Rydberg blockade on a 9-site patch of the honeycomb lattice, at detuning Δ = 2

9 atoms sit on a triangular grid of spacing 1 (dots are empty):
   1   .
 2   .
   3   4
 5   .
   6   7
 8   .
   9   .
A radius of 1.3 blockades 8 pairs: 1–2, 2–3, 3–4, 3–5, 5–6, 6–7, 6–8, 8–9. No such pair may be doubly excited. In units of half the Rabi frequency, H = −Σ σˣᵢ − Δk on the allowed configurations, where k counts excited atoms and Δ = 2. Bound the lowest energy E₀.

Bounds, including those on Hψ/ψ, ⟨k⟩ and the cliques' levels, are rounded outwards (lower ones down, upper ones up). Widths come from the printed bounds.

Keeping the blockade only inside the cliques {1,2}, {3,4}, {5}, {6,7}, {8,9} enlarges the space, which can only lower the energy. Each clique is then a superatom whose drive grows as √size, with lowest level −(2 + √(4 + 4×2))/2 > −2.733 and −(2 + √(4 + 4×1))/2 > −2.415, so E₀ ≥ −4×2.733 − 2.415 = −13.347.

Off-diagonal elements are ≤ 0, so E₀ ≥ min Hψ/ψ for any ψ > 0 (Barta). The N(k) configurations with k excitations leave at most F(k) atoms free to be excited. Take ψ = 1.37ᵏ. Then Hψ/ψ (last column) is lowest for an excited set that leaves the most free:
k | N | such a set | its free atoms | F | −k/1.37 − 2k − 1.37F ≥
0 | 1 | {} | {1…9} | 9 | −12.33
1 | 9 | {1} | {3…9} | 7 | −12.32
2 | 28 | {1,4} | {5…9} | 5 | −12.31
3 | 37 | {4,5,7} | {1,2,8,9} | 4 | −13.67
4 | 21 | {1,4,5,7} | {8,9} | 2 | −13.66
5 | 4 | {1,4,5,7,8} | {} | 0 | −13.65
So this ψ gives E₀ ≥ −13.67. From above, ψ = 2.1ᵏ weights the rows by N×4.41ᵏ ≈ 1, 39.7, 545, 3173, 7943, 6672. The unrounded weights give ⟨k⟩ ≥ 4.124, so E₀ ≤ −(2 + 2/2.1)⟨k⟩ ≤ −12.17.

Now let ψ be any function of k. Barta gives E₀ ≥ −13.58 if every ratio r(k) = ψ(k+1)/ψ(k) has F(k)r(k) ≤ 13.58 − 2k − k/r(k−1). Rounding each down:
  r(0) = 13.58/9 → 1.508
  r(1) = (13.58 − 2 − 1/1.508)/7 → 1.559
  r(2) = (13.58 − 4 − 2/1.559)/5 → 1.659
  r(3) = (13.58 − 6 − 3/1.659)/4 → 1.442
  r(4) = (13.58 − 8 − 4/1.442)/2 → 1.403
and finally 13.58 − 10 − 5/1.403 ≈ 0.016 ≥ 0. This is a tridiagonal eigenproblem with squared off-diagonals (k+1)F(k) = 9, 14, 15, 16, 10. Rayleigh's upper bound replaces F(k) by its mean (k+1)N(k+1)/N(k), giving 9, 2²×28/9 ≈ 12.4, 3²×37/28 ≈ 11.9, 4²×21/37 ≈ 9.08, 5²×4/21 ≈ 4.76.

Or each excited atom brings its own factor:
atoms | neighbours | factor | true occupation ≈
1, 9 | 1: {2} | 1.37 | 0.40
4, 7 | 4: {3} | 2.09 | 0.85
2, 8 | 2: {1,3} | 1.37 | 0.39
5 | 5: {3,6} | 2.09 | 0.85
3, 6 | 3: {2,4,5} | 0.58 | 0.002
Of the 100 configurations, none is worse than the first of these three:
  {4,5,7} excited, {1,2,8,9} free: −6 − 3/2.09 − 4×1.37 ≥ −12.916
  none excited, all free: −4×1.37 − 2×0.58 − 3×2.09 ≥ −12.910
  {1,3,6,9} excited, none free: −8 − 2/1.37 − 2/0.58 ≥ −12.909
So E₀ ≥ −12.916, against −13.67 with one factor.

Barta's and Rayleigh's bounds, each optimized separately, with parameters counted after symmetry and widths relative to the 2.7155 that driving provably gains below −10:
  ψ(k), from the two tridiagonal eigenvalues (5 parameters): [−13.5738, −12.1980], 51%
  a factor per excited atom (5 parameters): [−12.8994, −12.7149], 6.8%
  × a function of k (9 parameters): [−12.8460, −12.7149], 4.8%
  × a factor per free atom (12 parameters): [−12.7252, −12.7155], 0.36%
  × pair factors at distance 2 in the blockade graph (15 parameters): [−12.7198, −12.7155], 0.16%
  eigenvector (all 100 configurations): [−12.7156, −12.7155]

Eigenvectors also give E₀ ≥ −11.7005 at Δ = 1.75 and −13.7609 at 2.25. By concavity in Δ, the ground state's ⟨k⟩ lies between 4(12.7155 − 11.7005) = 4.06 and 4(13.7609 − 12.7155) = 4.1816. So a measurement finds one of the 4 maximum independent sets with probability ≥ ⟨k⟩ − 4 ≥ 0.06 (numerically 0.38).